Is there a gap in a qutrit chain with the moves 01 ↔ 10, 02 ↔ 11 and 12 ↔ 21?

Each site of an infinite chain has the states |0⟩, |1⟩, |2⟩, and H = Σhᵢ, where hᵢ acts on 2 consecutive sites as P₁ + P₂ + P₃ + P₄, with orthogonal projectors on
P₁: |01⟩ − 2|10⟩
P₂: |02⟩ − 2|11⟩
P₃: 3|12⟩ − |21⟩
P₄: |22⟩
Bound Δ, the infimum of the positive spectrum over all finite defects and domain walls between zero-energy states.

All bounds are rounded outwards (lower ones down, upper ones up). The percentage width comes from the printed bounds, as does the percentage after “at least”, which is rounded down.

The moves conserve the count N(1) + 2N(2). Up to period 3, the repeating pattern on which no term acts is 0.

Upper bounds. H maps a finite defect in such patterns only to other shapes and positions of it, and any positive level among these is at least Δ (z is the Bloch phase per step, tried at ±1). A search of hundreds of defects for low levels gave these examples:
- …000 1 000… only hops, in steps of 1. On it 5H = 5 − 2z − 2z⁻¹. At z = 1 this is 1/5.
- …000 2 000… reaches more than 1000 shapes. Keeping 3, 10, 40, 200, 1000 of them, always adding the narrowest neighbour (widths up to 3, 10, 40, 200, 1000), and minimizing ⟨H²⟩/⟨H⟩, which ignores zero modes, gives Δ ≤ 0.106, 0.0766, 0.0766, 0.0766, 0.0766, the last at z = 1.

On 3 sites, h₁+h₂ splits the strings on which it acts into connected classes:
001 010 100: [[1,−2,0], [−2,5,−2], [0,−2,4]]/5, eigenvalues 0, 3/5, 7/5
002 011 020 101 110: [[1,−2,0,0,0], [−2,5,0,−2,0], [0,0,1,0,−2], [0,−2,0,5,−2], [0,0,−2,−2,8]]/5, characteristic polynomial x(625x⁴ − 2500x³ + 3150x² − 1300x + 89), eigenvalues 0, 0.0847, 0.650, 1.35, 1.92
012 021 102 111: [[11,−3,−4,0], [−3,3,0,−4], [−4,0,10,−4], [0,−4,−4,16]]/10, characteristic polynomial 25x⁴ − 100x³ + 125x² − 50x + 2, eigenvalues 0.0449, 0.704, 1.30, 1.96
022 112 121 202 211: [[12,−4,0,0,0], [−4,17,−3,0,0], [0,−3,10,0,−3], [0,0,0,2,−4], [0,0,−3,−4,9]]/10, characteristic polynomial (x − 1)(2500x⁴ − 10000x³ + 12275x² − 4550x + 4), eigenvalues 0.000881, 0.697, 1, 1.30, …
120 201 210: [[9,0,−3], [0,2,−4], [−3,−4,9]]/10, characteristic polynomial x(25x² − 50x + 23), eigenvalues 0, (5 − √2)/5, (5 + √2)/5
122 212 221: [[19,−3,0], [−3,10,−3], [0,−3,11]]/10, eigenvalues 7/10, 13/10, 2
220: 1
222: 2

Lower bounds. Let εₘ be the least nonzero level of m consecutive terms with open ends. Terms more than 1 apart commute, so their products are ≥ 0, and ‖h‖ ≤ 1. Squaring the block and adding its translates, as Knabe did, then gives Δ ≥ (mεₘ − 1)/(m − 1), which no length below makes positive. More flexibly, a semidefinite program makes Σᵢⱼhᵢhⱼ/(m − |i − j|) − γΣhᵢ/m + Y⊗1 − 1⊗Y ≥ 0 on the block, where Y acts on the excited states of m − 1 terms, within each class of strings that they connect. Over all translates Y cancels and only distant products are missing, so H² ≥ γH and Δ ≥ γ.
m | largest matrix | εₘ ≥ | in the class of | unknowns in Y | γ | seconds
2 | 5 | 0.000881 | 022 | 4 | fails (≈ −0.85) | 0.03
3 | 12 | 0.00005 | 0220 | 49 | fails (≈ −0.015) | 0.04
4 | 30 | 0.000003 | 02200 | 362 | 0.0523 | 0.2
5 | 76 | 0.0000001 | 022000 | 2611 | 0.0687 | 4
6 | 196 | 0.00000001 | 0220000 | – | not run | 0.2

What mattered at m = 4. Each version of that inequality is limited by a worst block state (uncertified), whose products at distance 0, 1, … add up to about the best γ, in units of its energy. With Y = 0 it has 48, 50, 2, <1% of its energy on successive terms, whereas Y forces equal shares.
version | % of its energy in the leading parts of h | products by distance | γ
Y = 0 | P₂: 47, P₃: 42, P₄: 9, P₁: 2 | 1.000, −1.343, 0.018, 0.001 | none
no products beyond distance 1 | P₁: 67, P₂: 33 | 1.000, −1.169 | none
full | P₁: 64, P₂: 36, the rest: <1 | 1.0000, −0.9726, 0.0240, 0.0009 | 0.0523

So 0.0687 ≤ Δ ≤ 0.0766, a width of 10% of the upper bound. The level ε₆ ≤ 0.00000002, with 48, 51, 1, <1, ≈0, ≈0% of its energy on successive terms, lies at least 99% below Δ: the ends put it inside the bulk gap.